# Decoupling the two spins with squares of Cholesky vectors: 4 electrons in 3 orbitals of the molecule C[SH3]

The molecule CH₆S (SMILES C[SH3]). Bond lengths in Å: C–S 1.94; C–H5 1.08. We keep 4 electrons in 3 localized RHF/def2-SVP orbitals, and freeze the other 24. Filled in the mean field: 1 = σ(C–H5), 2 = σ(C–S). Empty: 3 = σ*(C–H5). The exchange integrals (pq|pq) listed below are rounded up, to keep the repulsion positive.

H = Σ h_pq E_pq + ½ Σ (pq|rs) (E_pq E_rs − δ_qr E_ps), where E_pq = a†_p↑ a_q↑ + a†_p↓ a_q↓. It is defined by these rounded integrals, in millihartree, with h_pq = h_qp and (pq|rs) = (qp|rs) = (rs|pq). Any others are zero.
h11 = −2101, h22 = −1915, h33 = −1242, h12 = −143, h13 = −147, h23 = −47
(11|11) = 688, (11|22) = 388, (11|33) = 628, (22|22) = 581, (22|33) = 397, (33|33) = 628
(12|12) = 18, (13|13) = 151, (23|23) = 19
(11|12) = 24, (11|13) = −5, (11|23) = 24, (22|12) = 21, (22|13) = 84, (22|23) = 5, (33|12) = 16, (33|13) = −4, (33|23) = 15
(12|13) = 7, (12|23) = 15, (13|23) = −5

Proved bounds are rounded outwards, and the gaps between them come from the printed numbers. Means, estimates and other approximate numbers below are rounded one at a time, so a list of them can miss its exact total in the last digit, and one that shows as zero may just be small. The bounds and gains that are used to compare choices come from unrounded coefficients, so a proof with rounded ones can differ from them. Choices that are combined are tuned again together, so their gains do not simply add.

The aim is to bound the lowest energy E of 4 electrons from below. Every level has a state with two electrons of each spin. One spin then has 3 states, against 9 for both together. So the plan is to pay for the repulsion between opposite spins with squares, and to solve what is left for each spin exactly.

## A trial state

H is small enough to diagonalize numerically, so we use the ground state and its energy to choose a short trial state, allowing up to seven configurations and 26 determinants in all. For an upper bound, mix these configurations, where |220⟩ means a†_1↑ a†_1↓ a†_2↑ a†_2↓ acting on the vacuum, and so on:
φ1 = |220⟩
φ2 = |022⟩
The determinant |220⟩ has the energy −2·2101 − 2·1915 + 688 + 581 + 4·388 − 2·18 = −5247. By the Slater–Condon rules, the lower triangle of ⟨φi|H + 5247|φj⟩ is
φ1: 0
φ2: 151, 1692
Take ψ = 50 φ1 − 4 φ2. Then ⟨ψ|H + 5247|ψ⟩ = −33328 and ⟨ψ|ψ⟩ = 2516, so E ≤ −5247 − 33328/2516 ≤ −5260.2.

## The repulsion between the spins

For one spin, let δn1 be the occupation of orbital 1 less its value in φ1, let T12 = a†_1 a_2 + a†_2 a_1, and so on, and let X_pq be δn_p for p = q and T_pq for p < q. Then
H = −2045 + H↑ + H↓ + C, with C = Σ (pq|rs) X_pq↑ X_rs↓.
Here H↑ has all the terms that act only on up electrons, along with the mean field of the down electrons in φ1, and likewise H↓. Eliminate δn3, since the δn add up to zero, and factorize C by Cholesky's method, each time taking the largest remaining diagonal element among the T that excite φ1. With the vectors rounded, and their weights lowered to keep the rest positive,
C = 150 L1↑ L1↓ + 18 L2↑ L2↓ + C′
L1 = T13 − 0.01 δn1 + 0.58 δn2 + 0.05 T12 − 0.03 T23
L2 = T23 + 0.47 δn1 − 0.39 δn2 + 0.81 T12 − 0.03 T13
Exact elimination shows that the matrix of C′ is positive too, so C′ is a sum of more such terms.

## The plain squares

The square (L↑ + L↓)² shows that L↑ L↓ ≥ −½ L↑² − ½ L↓². Using this for every term cancels the repulsion within each spin too, and leaves each spin the one-electron operator
F = −1686 − 377.5 δn1 − 286 δn2 + 409 δn3 − 73 T12 + 8 T13 − 2.5 T23
Its lowest eigenvalue, rounded down and checked in exact arithmetic, gives Onsager's bound, E ≥ −2045 − 2·1686.1 = −5417.2, which is about 157.0 below the upper bound. In φ1, each T_ia from a filled to an empty orbital has ⟨T_ia²⟩ = 1, so these squares have the mean Σ (ia|ia) = 151 + 19 = 170.

## Squares that nearly vanish

Let A be the anti-Hermitian partner of L, with a†_i a_a − a†_a a_i in place of each such T_ia, and no other terms. Then L + A annihilates φ1. For any w > 0 and any y,
w |L↑ + y A↑ + L↓/4w|² = ½ L↑ L↓ + w |L↑ + y A↑|² + L↓²/16w,
where |B|² = B†B, and the same square with the spins exchanged pays for the other half. The plain square has w = ¼ and y = 0. With y near 1, a larger w lowers φ1 less, but lowers the state that L excites more. Suppose that L has the weight K, and that the state excited by its first T lies Δ above φ1 in F. If nothing else mattered, the best values would be w = √(Δ² + K²)/4K and y = Δ/√(Δ² + K²), and would raise the bound by K + Δ − √(Δ² + K²).

That estimate takes each vector alone, and ignores all other states and terms. The last column is what each really adds to those above it, with every w and y tuned (computed, not proved).

| vector | K | Δ | estimated w | estimated gain | computed gain |
| --- | --- | --- | --- | --- | --- |
| L1 | 150 | 786.5 | 1.3 | 135.8 | 132.0 |
| L2 | 18 | 695 | 9.7 | 17.8 | 19.7 |

Treat L1 and L2, and keep the plain squares for the rest. Each spin is then left with the matrix F − Σ K (w |L + y A|² + L²/16w − ½ L²). Rounding can spoil the best w and y, so for a proof we tune them three times, with different safety margins, and keep the best rounded set.
Tuning gives (w, y) = (1.22, 0.98) for L1 and (w, y) = (2.6, 1.05) for L2. With one spin's occupations written in a row, the diagonal elements of its matrix are then about
110: −1610, 101: −1250, 011: −1584
Its lowest eigenvector has a weight of about 1.00 on the mean field, and its lowest eigenvalue is at least −1610.3. So E ≥ −2045 − 2·1610.3 = −5265.6.

The lower bound is at most 5.4 below the upper bound. Evaluating each nonnegative part in ψ shows where that slack lies.

| part | slack |
| --- | --- |
| the squares for L1 | 0.8 |
| the squares for L2 | 1.6 |
| the plain squares for the rest of C | 2.4 |
| each spin's matrix, above its lowest eigenvalue | 0.5 |
| rounding of the total and of the rows above | 0.1 |

We also tried measuring each X in the squares from a new centre, found by a numerical search. A proof with the new centres doesn't raise the bound, so keep the simpler one.

## Result

So −5265.6 ≤ E ≤ −5260.2 is proved for this Hamiltonian. The window is 5.4 millihartree wide, against the 13.2 by which the upper bound lies below the mean-field determinant. Diagonalizing in floating point gives E ≈ −5260.7, which isn't part of the proof.

# The same method for 4 electrons in 3 orbitals of the molecule C[SH3] with its C–S bond stretched to 2.60 Å

The molecule CH₆S (SMILES C[SH3]), with its C–S bond stretched from 1.94 to 2.60 Å. Bond lengths in Å: C–H5 1.08; S–H8 1.65. We keep 4 electrons in 3 localized RHF/def2-SVP orbitals, and freeze the other 24. Filled in the mean field: 1 = σ(C–H5), 2 = sp(C) − p(S) + s(H8). Empty: 3 = σ*(C–H5). The exchange integrals (pq|pq) listed below are rounded up, to keep the repulsion positive.

H = Σ h_pq E_pq + ½ Σ (pq|rs) (E_pq E_rs − δ_qr E_ps), where E_pq = a†_p↑ a_q↑ + a†_p↓ a_q↓. It is defined by these rounded integrals, in millihartree, with h_pq = h_qp and (pq|rs) = (qp|rs) = (rs|pq). Any others are zero.
h11 = −1993, h22 = −1453, h33 = −1136, h12 = −124, h13 = −128, h23 = −51
(11|11) = 687, (11|22) = 362, (11|33) = 628, (22|22) = 442, (22|33) = 371, (33|33) = 627
(12|12) = 21, (13|13) = 150, (23|23) = 20
(11|12) = 20, (11|13) = −5, (11|23) = 26, (22|12) = 24, (22|13) = 74, (22|23) = 7, (33|12) = 15, (33|13) = −2, (33|23) = 19
(12|13) = 9, (12|23) = 15, (13|23) = −4

The aim is to bound the lowest energy E of 4 electrons from below. Every level has a state with two electrons of each spin. One spin then has 3 states, against 9 for both together.

## A trial state

H is small enough to diagonalize numerically, so we use the ground state and its energy to choose a short trial state, allowing up to seven configurations and 26 determinants in all. For an upper bound, mix these configurations, where |220⟩ means a†_1↑ a†_1↓ a†_2↑ a†_2↓ acting on the vacuum, and so on:
φ1 = |220⟩
φ2 = |022⟩
The determinant |220⟩ has the energy −2·1993 − 2·1453 + 687 + 442 + 4·362 − 2·21 = −4357. By the Slater–Condon rules, the lower triangle of ⟨φi|H + 4357|φj⟩ is
φ1: 0
φ2: 150, 1692
Take ψ = 50 φ1 − 4 φ2. Then ⟨ψ|H + 4357|ψ⟩ = −32928 and ⟨ψ|ψ⟩ = 2516, so E ≤ −4357 − 32928/2516 ≤ −4370.0.

## The repulsion between the spins

For one spin, let δn1 be the occupation of orbital 1 less its value in φ1, let T12 = a†_1 a_2 + a†_2 a_1, and so on, and let X_pq be δn_p for p = q and T_pq for p < q. Then
H = −1853 + H↑ + H↓ + C, with C = Σ (pq|rs) X_pq↑ X_rs↓.
Eliminate δn3, since the δn add up to zero, and factorize C by Cholesky's method, each time taking the largest remaining diagonal element among the T that excite φ1. With the vectors rounded, and their weights lowered to keep the rest positive,
C = 149 L1↑ L1↓ + 19 L2↑ L2↓ + C′
L1 = T13 − 0.02 δn1 + 0.51 δn2 + 0.06 T12 − 0.03 T23
L2 = T23 + 0.35 δn1 − 0.49 δn2 + 0.77 T12 + 0.02 T13
Exact elimination shows that the matrix of C′ is positive too, so C′ is a sum of more such terms.

## The plain squares

The square (L↑ + L↓)² shows that L↑ L↓ ≥ −½ L↑² − ½ L↓². Using this for every term cancels the repulsion within each spin too, and leaves each spin the one-electron operator
F = −1337 − 324 δn1 − 86.5 δn2 + 463.5 δn3 − 56 T12 + 6 T13 − 2.5 T23
Its lowest eigenvalue, rounded down and checked in exact arithmetic, gives Onsager's bound, E ≥ −1853 − 2·1337.1 = −4527.2, which is about 157.2 below the upper bound. In φ1, each T_ia from a filled to an empty orbital has ⟨T_ia²⟩ = 1, so these squares have the mean Σ (ia|ia) = 150 + 20 = 170.

## Squares that nearly vanish

The last column is what each really adds to those above it, with every w and y tuned (computed, not proved).

| vector | K | Δ | estimated w | estimated gain | computed gain |
| --- | --- | --- | --- | --- | --- |
| L1 | 149 | 787.5 | 1.3 | 135.0 | 131.7 |
| L2 | 19 | 550 | 7.2 | 18.7 | 20.5 |

Treat L1 and L2, and keep the plain squares for the rest.
Tuning gives (w, y) = (1.24, 0.98) for L1 and (w, y) = (2.3, 1.02) for L2. With one spin's occupations written in a row, the diagonal elements of its matrix are then about
110: −1261, 101: −1017, 011: −1232
Its lowest eigenvector has a weight of about 1.00 on the mean field, and its lowest eigenvalue is at least −1261.1. So E ≥ −1853 − 2·1261.1 = −4375.2.

The lower bound is at most 5.2 below the upper bound.

| part | slack |
| --- | --- |
| the squares for L1 | 0.7 |
| the squares for L2 | 1.5 |
| the plain squares for the rest of C | 2.5 |
| each spin's matrix, above its lowest eigenvalue | 0.5 |

We also tried measuring each X in the squares from a new centre, found by a numerical search. A proof with the new centres doesn't raise the bound, so keep the simpler one.

## Result

So −4375.2 ≤ E ≤ −4370.0 is proved for this Hamiltonian. The window is 5.2 millihartree wide, against the 13 by which the upper bound lies below the mean-field determinant. Diagonalizing in floating point gives E ≈ −4370.5, which isn't part of the proof.

# The same method for one C–Se σ bond and one Se–H σ bond of methaneselenol

Methaneselenol (CH₄Se, SMILES C[SeH]). Bond lengths in Å: C–Se 1.96; Se–H6 1.45. We keep 4 electrons in 4 localized RHF/def2-SVP orbitals, and freeze the other 40. Filled in the mean field: 1 = σ(Se–H6), 2 = σ(C–Se). Empty: 3 = σ*(C–Se), 4 = σ*(Se–H6). The exchange integrals (pq|pq) listed below are rounded up, to keep the repulsion positive.

H = Σ h_pq E_pq + ½ Σ (pq|rs) (E_pq E_rs − δ_qr E_ps), where E_pq = a†_p↑ a_q↑ + a†_p↓ a_q↓. It is defined by these rounded integrals, in units of 5 millihartree, with h_pq = h_qp and (pq|rs) = (qp|rs) = (rs|pq). Any others are zero.
h11 = −375, h22 = −364, h33 = −232, h44 = −235, h12 = −24, h13 = 11, h14 = −4, h23 = 11, h24 = −10, h34 = 5
(11|11) = 120, (11|22) = 64, (11|33) = 62, (11|44) = 102, (22|22) = 113, (22|33) = 96, (22|44) = 63, (33|33) = 92, (33|44) = 61, (44|44) = 98
(12|12) = 3, (13|13) = 3, (14|14) = 25, (23|23) = 25, (24|24) = 3, (34|34) = 3
(11|12) = 2, (11|13) = −2, (11|14) = −13, (11|23) = −12, (11|24) = 5, (11|34) = −3, (22|12) = 3, (22|13) = −5, (22|14) = 10, (22|23) = 10, (22|24) = 2, (22|34) = −3, (33|12) = 1, (33|13) = −3, (33|14) = 9, (33|23) = 11, (33|34) = −2, (44|12) = 1, (44|14) = −13, (44|23) = −11, (44|24) = 3, (44|34) = −1
(12|13) = −2, (12|14) = 1, (12|23) = −1, (12|24) = 2, (12|34) = −2, (13|14) = −1, (13|23) = −1, (13|24) = −2, (13|34) = 2, (14|23) = −3, (14|24) = −1, (14|34) = 1, (23|24) = −1, (23|34) = −1, (24|34) = −2

The aim is to bound the lowest energy E of 4 electrons from below. Every level has a state with two electrons of each spin. One spin then has 6 states, against 36 for both together.

## A trial state

H is small enough to diagonalize numerically, so we use the ground state and its energy to choose a short trial state, allowing up to seven configurations and 26 determinants in all. For an upper bound, mix these configurations, where |↑↓20⟩ means a†_1↑ a†_2↓ a†_3↑ a†_3↓ acting on the vacuum, and so on:
φ1 = |2200⟩
φ2 = |2020⟩
φ3 = |0202⟩
φ4 = |↑↓↑↓⟩ − |↑↓↓↑⟩ − |↓↑↑↓⟩ + |↓↑↓↑⟩
φ5 = |↑↓20⟩ − |↓↑20⟩
φ6 = |↑↓02⟩ − |↓↑02⟩
The determinant |2200⟩ has the energy −2·375 − 2·364 + 120 + 113 + 4·64 − 2·3 = −995. By the Slater–Condon rules, the lower triangle of ⟨φi|H + 995|φj⟩ is
φ1: 0
φ2: 25, 235
φ3: 25, 0, 254
φ4: 10, −2, −2, 860
φ5: 2, −38, 0, −8, 478
φ6: 2, 0, −36, −4, 6, 506
Take ψ = 100 φ1 − 11 φ2 − 10 φ3 − φ4 − φ5 − φ6. Then ⟨ψ|H + 995|ψ⟩ = −53773 and ⟨ψ|ψ⟩ = 10229, so E ≤ −995 − 53773/10229 ≤ −1000.25.

## The repulsion between the spins

For one spin, let δn1 be the occupation of orbital 1 less its value in φ1, let T12 = a†_1 a_2 + a†_2 a_1, and so on, and let X_pq be δn_p for p = q and T_pq for p < q. Then
H = −361 + H↑ + H↓ + C, with C = Σ (pq|rs) X_pq↑ X_rs↓.
Eliminate δn4, since the δn add up to zero, and factorize C by Cholesky's method, each time taking the largest remaining diagonal element among the T that excite φ1. With the vectors rounded, and their weights lowered to keep the rest positive,
C = 24.8 L1↑ L1↓ + 24.4 L2↑ L2↓ + 2.8 L3↑ L3↓ + 1.4 L4↑ L4↓ + C′
L1 = T14 + 0.92 δn2 + 0.88 δn3 + 0.04 T12 − 0.04 T13 − 0.12 T23 − 0.04 T24 + 0.04 T34
L2 = T23 − 0.04 δn1 + 0.96 δn2 + δn3 − 0.04 T12 − 0.05 T13 − 0.05 T24 − 0.04 T34
L3 = T13 − 0.71 δn1 − 1.01 δn2 − 0.31 δn3 − 0.69 T12 + 0.03 T23 − 0.72 T24 + 0.69 T34
L4 = T24 + 0.36 δn1 − 0.66 δn2 − 1.06 δn3 + 0.41 T12 − 0.06 T13 − 0.01 T14 + 0.11 T23 − 0.43 T34
Exact elimination shows that the matrix of C′ is positive too, so C′ is a sum of more such terms.

## The plain squares

The square (L↑ + L↓)² shows that L↑ L↓ ≥ −½ L↑² − ½ L↓². Using this for every term cancels the repulsion within each spin too, and leaves each spin the one-electron operator
F = −345 − 82.5 δn1 − 82 δn2 + 22.5 δn3 + 30.5 δn4 − 15.5 T12 − 0.5 T13 + T14 − 1.5 T23 + 1.5 T24 − 4.5 T34
Its lowest eigenvalue, rounded down and checked in exact arithmetic, gives Onsager's bound, E ≥ −361 − 2·345.05 = −1051.1, which is about 50.85 below the upper bound. In φ1, each T_ia from a filled to an empty orbital has ⟨T_ia²⟩ = 1, so these squares have the mean Σ (ia|ia) = 3 + 25 + 25 + 3 = 56.

## Squares that nearly vanish

The last column is what each really adds to those above it, with every w and y tuned (computed, not proved).

| vector | K | Δ | estimated w | estimated gain | computed gain |
| --- | --- | --- | --- | --- | --- |
| L1 | 24.8 | 113 | 1.2 | 22.11 | 21.92 |
| L2 | 24.4 | 104.5 | 1.1 | 21.59 | 20.49 |
| L3 | 2.8 | 105 | 9.4 | 2.76 | 3.51 |
| L4 | 1.4 | 112.5 | 20.1 | 1.39 | 1.16 |

Treat L1, L2, L3 and L4, and keep the plain squares for the rest.
Tuning gives (w, y) = (0.89, 0.97) for L1, (w, y) = (0.82, 0.96) for L2, (w, y) = (1.29, 0.94) for L3 and (w, y) = (1.44, 0.99) for L4. With one spin's occupations written in a row, the diagonal elements of its matrix are then about
1100: −321.3, 1010: −301.8, 0110: −276.5, 1001: −269.6, 0101: −300.7, 0011: −302.4
Its lowest eigenvector has a weight of about 0.96 on the mean field, and its lowest eigenvalue is at least −321.51. So E ≥ −361 − 2·321.51 = −1004.02.

The lower bound is at most 3.77 below the upper bound.

| part | slack |
| --- | --- |
| the squares for L1 | 0.36 |
| the squares for L2 | 0.39 |
| the squares for L3 | 0.58 |
| the squares for L4 | 0.16 |
| the plain squares for the rest of C | 1.05 |
| each spin's matrix, above its lowest eigenvalue | 1.23 |

## Recentring

Each spin can now move away from the mean field without paying for the repulsion between the two spins' displacements. To make it pay, measure each X from a new centre x. Then
C = Σ (pq|rs) [(X↑ − x)_pq (X↓ − x)_rs + x_pq (X↑ + X↓ − x)_rs].
Treat the first term as before, with the same A, and give each spin its own linear term and half of the constant. The best centres are the means of the X in the lowest state, or mixture of states, that results.

In the present eigenvector, the largest means are about −0.13 for T13, −0.25 for T14 and 0.30 for T23. A numerical search leads to the centres −0.02 for δn1, −0.02 for δn2, 0.02 for δn3, 0.02 for δn4, 0.03 for T12, −0.01 for T13, −0.01 for T14, 0.01 for T23, −0.02 for T24 and 0.03 for T34.
Tuning gives (w, y) = (0.94, 0.96) for L1, (w, y) = (0.87, 0.96) for L2, (w, y) = (1.15, 0.95) for L3 and (w, y) = (1.29, 0.99) for L4. With one spin's occupations written in a row, the diagonal elements of its matrix are then about
1100: −321.1, 1010: −305.0, 0110: −275.4, 1001: −268.8, 0101: −303.0, 0011: −305.7
Its lowest eigenvector has a weight of about 0.98 on the mean field, and its lowest eigenvalue is at least −321.2. So E ≥ −361 − 2·321.2 = −1003.4.

The lower bound is at most 3.15 below the upper bound.

| part | slack |
| --- | --- |
| the squares for L1 | 0.30 |
| the squares for L2 | 0.30 |
| the squares for L3 | 0.59 |
| the squares for L4 | 0.17 |
| the plain squares for the rest of C | 1.05 |
| each spin's matrix, above its lowest eigenvalue | 0.73 |
| rounding of the total and of the rows above | 0.01 |

## Result

So −1003.40 ≤ E ≤ −1000.25 is proved for this Hamiltonian. The window is 3.15 wide (about 16 millihartree), against the 5.25 by which the upper bound lies below the mean-field determinant. Diagonalizing in floating point gives E ≈ −1000.41, which isn't part of the proof.

# The same method for 6 electrons in 5 orbitals of the molecule CCC(=O)Cl

The molecule C₃H₅ClO (SMILES CCC(=O)Cl, with its heavy atoms numbered from the left). Its heavy atoms lie in the xy plane. Bond lengths in Å: C3–O 1.18; C3–Cl 1.78. We keep 6 electrons in 5 localized RHF/6-31G orbitals, and freeze the other 42. Filled in the mean field: 1 = σ(C3–Cl), 2 = πz(C3–O), 3 = p(Cl). Empty: 4 = πz*(C3–O), 5 = σ*(C3–Cl). The exchange integrals (pq|pq) listed below are rounded up, to keep the repulsion positive.

H = Σ h_pq E_pq + ½ Σ (pq|rs) (E_pq E_rs − δ_qr E_ps), where E_pq = a†_p↑ a_q↑ + a†_p↓ a_q↓. It is defined by these rounded integrals, in units of 5 millihartree, with h_pq = h_qp and (pq|rs) = (qp|rs) = (rs|pq). Any others are zero.
h11 = −578, h22 = −449, h33 = −457, h44 = −394, h55 = −422, h13 = −5, h15 = −5, h24 = −21
(11|11) = 121, (11|22) = 65, (11|33) = 87, (11|44) = 78, (11|55) = 105, (22|22) = 117, (22|33) = 44, (22|44) = 105, (22|55) = 76, (33|33) = 106, (33|44) = 50, (33|55) = 75, (44|44) = 110, (44|55) = 89, (55|55) = 106
(12|12) = 2, (13|13) = 6, (14|14) = 4, (15|15) = 27, (24|24) = 33, (25|25) = 3, (35|35) = 4, (45|45) = 5
(11|13) = 1, (11|15) = 2, (11|24) = 15, (22|13) = 2, (22|15) = 18, (22|24) = −19, (33|15) = −18, (33|24) = 6, (44|13) = 1, (44|15) = 22, (44|24) = 1, (55|13) = 1, (55|15) = 13, (55|24) = 13
(12|14) = 2, (12|25) = 2, (12|45) = 2, (13|24) = −1, (13|35) = −4, (14|25) = 2, (14|45) = 4, (15|24) = 7, (25|45) = 2

The aim is to bound the lowest energy E of 6 electrons from below. Every level has a state with three electrons of each spin. One spin then has 10 states, against 100 for both together.

## A trial state

H is small enough to diagonalize numerically, so we use the ground state and its energy to choose a short trial state, allowing up to seven configurations and 26 determinants in all. For an upper bound, mix these configurations, where |2↑2↓0⟩ means a†_1↑ a†_1↓ a†_2↑ a†_3↑ a†_3↓ a†_4↓ acting on the vacuum, and so on:
φ1 = |22200⟩
φ2 = |20220⟩
φ3 = |02202⟩
φ4 = |↑↑2↓↓⟩ − 2|↑↓2↑↓⟩ + |↑↓2↓↑⟩ + |↓↑2↑↓⟩ − 2|↓↑2↓↑⟩ + |↓↓2↑↑⟩
φ5 = |2↑2↓0⟩ − |2↓2↑0⟩
φ6 = |00222⟩
φ7 = |22002⟩
The determinant |22200⟩ has the energy −2·578 − 2·449 − 2·457 + 121 + 117 + 106 + 4·65 + 4·87 + 4·44 − 2·2 − 2·6 = −1856. By the Slater–Condon rules, the lower triangle of ⟨φi|H + 1856|φj⟩ is
φ1: 0
φ2: 33, 175
φ3: 27, 0, 295
φ4: 42, 30, 30, 3018
φ5: 0, 40, 0, 18, 224
φ6: 0, 27, 33, 42, 0, 470
φ7: 4, 0, 6, 0, 0, 0, 222
Take ψ = 100 φ1 − 19 φ2 − 9 φ3 − φ4 + 3 φ5 + 2 φ6 − φ7. Then ⟨ψ|H + 1856|ψ⟩ = −95282 and ⟨ψ|ψ⟩ = 10477, so E ≤ −1856 − 95282/10477 ≤ −1865.09.

## The repulsion between the spins

For one spin, let δn1 be the occupation of orbital 1 less its value in φ1, let T12 = a†_1 a_2 + a†_2 a_1, and so on, and let X_pq be δn_p for p = q and T_pq for p < q. Then
H = −736 + H↑ + H↓ + C, with C = Σ (pq|rs) X_pq↑ X_rs↓.
Eliminate δn5, since the δn add up to zero, and factorize C by Cholesky's method, each time taking the largest remaining diagonal element among the T that excite φ1. With the vectors rounded, and their weights lowered to keep the rest positive,
C = 32.8 L1↑ L1↓ + 25.3 L2↑ L2↓ + 3.9 L3↑ L3↓ + 3.9 L4↑ L4↓ + 2 L5↑ L5↓ + C′
L1 = T24 + 0.06 δn1 − 0.97 δn2 − 0.21 δn3 − 0.36 δn4 − 0.03 T13 + 0.21 T15
L2 = T15 − 0.45 δn1 + 0.46 δn2 − 1.16 δn3 + 0.45 δn4 + 0.01 T13
L3 = T14 + 0.5 T12 + 0.5 T25 + T45
L4 = T35 − T13
L5 = T25 + 0.51 T12 + 0.02 T14 + 0.02 T45
Exact elimination shows that the matrix of C′ is positive too, so C′ is a sum of more such terms.

## The plain squares

The square (L↑ + L↓)² shows that L↑ L↓ ≥ −½ L↑² − ½ L↓². Using this for every term cancels the repulsion within each spin too, and leaves each spin the one-electron operator
F = −595.5 − 112 δn1 − 74.5 δn2 − 41 δn3 − 4 δn4 + 17.5 δn5 + 0.5 T13 − 9.5 T15 − 10 T24
Its lowest eigenvalue, rounded down and checked in exact arithmetic, gives Onsager's bound, E ≥ −736 − 2·597.59 = −1931.18, which is about 66.09 below the upper bound. In φ1, each T_ia from a filled to an empty orbital has ⟨T_ia²⟩ = 1, so these squares have the mean Σ (ia|ia) = 4 + 27 + 33 + 3 + 4 = 71.

## Squares that nearly vanish

The last column is what each really adds to those above it, with every w and y tuned (computed, not proved).

| vector | K | Δ | estimated w | estimated gain | computed gain |
| --- | --- | --- | --- | --- | --- |
| L1 | 32.8 | 70.5 | 0.6 | 25.54 | 25.56 |
| L2 | 25.3 | 129.5 | 1.3 | 22.85 | 20.74 |
| L3 | 3.9 | 108 | 6.9 | 3.83 | 4.04 |
| L4 | 3.9 | 58.5 | 3.8 | 3.77 | 3.88 |
| L5 | 2 | 92 | 11.5 | 1.98 | 1.52 |

Treat L1, L2, L3, L4 and L5, and keep the plain squares for the rest.
Tuning gives (w, y) = (0.44, 0.95) for L1, (w, y) = (0.62, 1.01) for L2, (w, y) = (0.86, 1.08) for L3, (w, y) = (1.77, 1.05) for L4 and (w, y) = (1.7, 0.97) for L5. With one spin's occupations written in a row, the lowest diagonal elements of its matrix are then about
11100: −568.4, 11010: −567.9, 10110: −559.5, 11001: −565.3, 10101: −523.8, 10011: −567.7, 01011: −549.1, 00111: −529.1
Its lowest eigenvector has a weight of about 0.88 on the mean field, and its lowest eigenvalue is at least −569.72. So E ≥ −736 − 2·569.72 = −1875.44.

The lower bound is at most 10.35 below the upper bound.

| part | slack |
| --- | --- |
| the squares for L1 | 2.15 |
| the squares for L2 | 1.79 |
| the squares for L3 | 0.97 |
| the squares for L4 | 0.37 |
| the squares for L5 | 0.24 |
| the plain squares for the rest of C | 1.18 |
| each spin's matrix, above its lowest eigenvalue | 3.65 |

## Recentring

Each spin can now move away from the mean field without paying for the repulsion between the two spins' displacements. To make it pay, measure each X from a new centre x.

In the present eigenvector, the largest means are about −0.11 for δn2, 0.62 for T24 and 0.16 for T35. A numerical search leads to the centres −0.01 for δn1, −0.05 for δn2, −0.03 for δn3, 0.08 for δn4, 0.01 for δn5, −0.01 for T15 and 0.02 for T24.
Tuning gives (w, y) = (0.54, 0.9) for L1, (w, y) = (0.68, 0.98) for L2, (w, y) = (0.94, 1.08) for L3, (w, y) = (1.68, 0.98) for L4 and (w, y) = (1.49, 0.99) for L5. With one spin's occupations written in a row, the lowest diagonal elements of its matrix are then about
11100: −567.6, 11010: −564.0, 10110: −566.2, 11001: −557.6, 10101: −524.7, 10011: −566.4, 01011: −548.2, 00111: −538.4
Its lowest eigenvector has a weight of about 1.00 on the mean field, and its lowest eigenvalue is at least −567.71. So E ≥ −736 − 2·567.71 = −1871.42.

The lower bound is at most 6.33 below the upper bound.

| part | slack |
| --- | --- |
| the squares for L1 | 1.08 |
| the squares for L2 | 1.53 |
| the squares for L3 | 0.94 |
| the squares for L4 | 0.35 |
| the squares for L5 | 0.24 |
| the plain squares for the rest of C | 1.26 |
| each spin's matrix, above its lowest eigenvalue | 0.92 |
| rounding of the total and of the rows above | 0.01 |

## Result

So −1871.42 ≤ E ≤ −1865.09 is proved for this Hamiltonian. The window is 6.33 wide (about 32 millihartree), against the 9.09 by which the upper bound lies below the mean-field determinant. Diagonalizing in floating point gives E ≈ −1865.20, which isn't part of the proof.